Weighted clusters for the spin-1/2 Heisenberg model on the maple-leaf lattice with the diameters of its hexagons, J = (1, −1, 0.3, 0.8)

Spins 1/2 sit on the infinite maple-leaf lattice with the diameters of its hexagons. Its 2D cell has six sites (A1 to A6), and A4(1,1) is A4 shifted by (1,1) cells. Each cell's 18 bonds form four symmetry classes:
class 1, J₁ = 1: A1–A3, A1–A6, A2–A4, A2–A5, A3–A6, A4–A5 (making triangles)
class 2, J₂ = −1: A1–A2, A3–A4(1,1), A5–A6(0,−1) (making dimers)
class 3, J₃ = 0.3: A1–A4(1,1), A1–A5, A2–A3(−1,−1), A2–A6, A3–A5(0,1), A4–A6(0,−1) (making hexagons)
class 4, J₄ = 0.8: A1–A2(1,0), A3–A4(1,2), A5–A6(1,0) (diameters, making dimers)
H = Σ J Sᵢ·Sⱼ counts each bond once, with ħ = 1. Bound the ground-state energy per site, e.

Bounds are rounded outwards (lower ones down, upper ones up). Unless stated otherwise, gaps and percentages come from the printed numbers.

Let c₁, c₂, c₃, c₄ be the means of ⟨S·S⟩ over each class. Then e = c₁ − 0.5 c₂ + 0.3 c₃ + 0.4 c₄. Adding angular momenta shows −c₂ ≥ −1/4 on a bond, 2c₁ + c₄ ≥ −5/4 on a three-arm star (A1, A3, A6, A2(1,0)), 2c₁ + c₃ + c₄ ≥ −3/2 on a four-arm star (A1, A3, A5, A6, A2(1,0)) and 3c₁ ≥ −3/4 on a triangle (A1, A3, A6). Multiplying by 0.5, 0.1, 0.3 and 1/15 and summing gives e ≥ −0.7500.

Any state bounds e from above. These repeat a unit along the given cell vectors, perhaps with commuting or disjoint gates on top, so that interval arithmetic can evaluate them on the infinite lattice.
optimized unit | repeated by | e ≤
24 unentangled spins | (2,0) (0,2) | −0.3960
24 spins with 72 commuting gates exp(−iθSᶻSᶻ), one a bond, in local axes | (2,0) (0,2) | −0.4778
two 12-site clusters | (2,0) (0,2) | −0.4584
two 12-site clusters joined by six 4-site gates | (2,0) (0,2) | −0.4823

For Anderson's cluster bound, spread one cell's total couplings, 6 for c₁, −3 for c₂, 1.8 for c₃ and 2.4 for c₄, over the matching terms in a cluster, to make an operator W. Averaged over its symmetry copies, ⟨W⟩ = 6e in the ground state, so e ≥ λ/6 for its lowest eigenvalue λ. The weights can be tuned, and other terms added with weights that cancel over equivalent places, since neither changes that average. These are five of 46 clusters tried with tuned weights, each the best trade-off of bound and simplicity in its size range, except V, picked as a weaker contrast:
I, A1 with five of its six neighbours: A1, A3, A6, A2, A5, A2(1,0)
II, a class-2 bond with six of its eight neighbours: A1, A2, A5, A6, A3, A4, A1(−1,0), A2(1,0)
III, a class-2 bond with its eight neighbours: A1, A2, A5, A6, A3, A4, A3(−1,−1), A4(1,1), A1(−1,0), A2(1,0)
IV, a class-2 bond with its eight neighbours and two further sites: A1, A2, A5, A6, A3, A4, A3(−1,−1), A4(1,1), A1(−1,0), A2(1,0), A5(−1,0), A6(1,0)
V, a class-1 triangle with six of its nine neighbours and three further sites: A1, A3, A6, A2, A5(0,1), A4(1,1), A5, A4(0,1), A2(1,1), A1(0,1), A6(1,0), A3(−1,−1)

The table has certified lower bounds on e, with the number of free weights in brackets. The gap is from a row's best bound to the best trial state's energy, relative to that energy's magnitude, 0.4823.
cluster | sites | bonds by class | equal weights | tuned weights | added pair terms | added four-site terms | gap | seconds
I | 6 | 4+1+2+1 | −0.7715 | −0.6130 (4) | none free | none free | 27% | 0.1
II | 8 | 6+1+2+2 | −0.6462 | −0.5854 (2) | none free | none free | 21% | 0.2
III | 10 | 6+3+4+2 | −0.6248 | −0.5656 (4) | −0.5601 (7) | −0.5572 (10) | 16% | 0.4
IV | 12 | 6+3+8+4 | −0.5932 | −0.5633 (7) | −0.5538 (15) | not run | 15% | 0.8
V | 12 | 6+3+9+3 | −0.7275 | −0.6855 (3) | −0.6435 (6) | −0.6369 (24) | 32% | 1
On IV, tuned weights close 27% of the gap from −0.5932 and added pair terms 8.6%. The 10 sites of III beat the 12 of V by 0.0797.

Number the sites of IV from 1 to 12. Each row's terms share its weight evenly.
for | terms | equal weight | mean in a ground state of that W | tuned weight
c₁ | 1–4, 2–3 | 2 | −0.049 | 2.14
c₁ | 1–5, 2–6 | 2 | −0.203 | 2.27
c₁ | 3–6, 4–5 | 2 | −0.409 | 1.59
c₂ | 1–2 | −1 | 0.135 | −2.48
c₂ | 5–8, 6–7 | −2 | 0.222 | −0.52
c₃ | 1–3, 2–4 | 0.45 | −0.180 | 0.94
c₃ | 1–8, 2–7 | 0.45 | −0.200 | 0.8
c₃ | 7–11, 8–12 | 0.45 | −0.350 | 0.02
c₃ | 9–11, 10–12 | 0.45 | −0.318 | 0.04
c₄ | 1–10, 2–9 | 1.2 | −0.537 | 2.13
c₄ | 3–12, 4–11 | 1.2 | −0.453 | 0.27
Equal weights let c₁ be −0.409 on 3–6 but −0.049 on the equivalent 1–4. Tuning gives these two terms the weights 0.80 and 1.1, and both means become −0.207 in a mixture of the tuned W's lowest states. For total Sᶻ = 0, 1, 2, 3, 4, W's lowest levels are −3.3795, −3.3795, −3.3792, −3.2761, −3.1373, and no other sector goes below the least of them. With these rounded weights, interval Cholesky factorization proves W ≥ −3.3795, so e ≥ −0.5633.

That optimum still tells apart operators that the lattice makes equivalent. Added terms equalize the sets (a), (b) and (c) in turn, each the best of up to four tried, using five of the eight further free weights.
set | added terms | mean just before its turn | weight
(a) | S·S on 1–6, 2–5 | −0.075 | −0.506
(a) | S·S on 3–7, 4–8 | 0.016 | 0.506
(b) | S·S on 1–7, 2–8 | −0.124 | 0.093
(b) | S·S on 5–12, 6–11 | −0.233 | −0.093
(c) | S·S on 1–12, 2–11 | 0.156 | −0.192
(c) | S·S on 3–8, 4–7 | 0.138 | −0.2
(c) | S·S on 3–10, 4–9 | 0.177 | 0.134
(c) | S·S on 7–9, 8–10 | 0.182 | 0.258
The eleven earlier weights are now 2.284, 2.451, 1.265, −3.278, 0.278, 0.728, 1.129, −0.057, 0, 2.118, 0.282. With this rounding, W ≥ −3.3367, so e ≥ −0.5562, a gain of 0.0071. With unrounded weights, the three steps bring 76%, 7% and 17% of the gain. The table's −0.5538 comes from a separate certificate, with all 15 free weights tuned to seven decimals.

The best lower bound is the table's entry for IV with added pair terms, whose certificate isn't printed. So −0.5538 ≤ e ≤ −0.4823, which is 0.0863 to 0.1578 below the unentangled state's −0.3960. Diagonalizing 18 sites with periods (1,2) (1,−1) gives an uncertified −0.5245.
uncertified mean | optimum of cluster IV | best trial state | difference × coefficient in e
c₁ | −0.2084 | −0.1892 | 0.0192
c₂ | 0.2008 | 0.1860 | 0.0074
c₃ | −0.2061 | −0.1591 | 0.0141
c₄ | −0.4578 | −0.3809 | 0.0308
The last column adds up to 0.0715, which is cluster IV's gap.

Retuning cluster IV, without added terms, at other values of J₃ gives these bounds, beside its uncertified means:
J₃ | e ≥ | c₁ | c₂ | c₃ | c₄
−0.3 | −0.5073 | −0.21 | 0.15 | 0.03 | −0.53
−0.1 | −0.5086 | −0.21 | 0.18 | −0.06 | −0.52
0.1 | −0.5285 | −0.21 | 0.20 | −0.13 | −0.51
0.5 | −0.6148 | −0.20 | 0.19 | −0.30 | −0.42
0.7 | −0.6802 | −0.20 | 0.18 | −0.35 | −0.37
1.1 | −0.8307 | −0.18 | 0.17 | −0.40 | −0.32
Used as a trial state at another J₃, the original ground state has energy e + (c₃)(J₃ − 0.3), which can't be below that row's bound. Since e ≤ −0.4823, J₃ = 1.1 gives c₃ ≥ (−0.8307 + 0.4823)/0.8 ≥ −0.436 and J₃ = −0.3 gives c₃ ≤ (−0.5073 + 0.4823)/(−0.6) ≤ 0.042.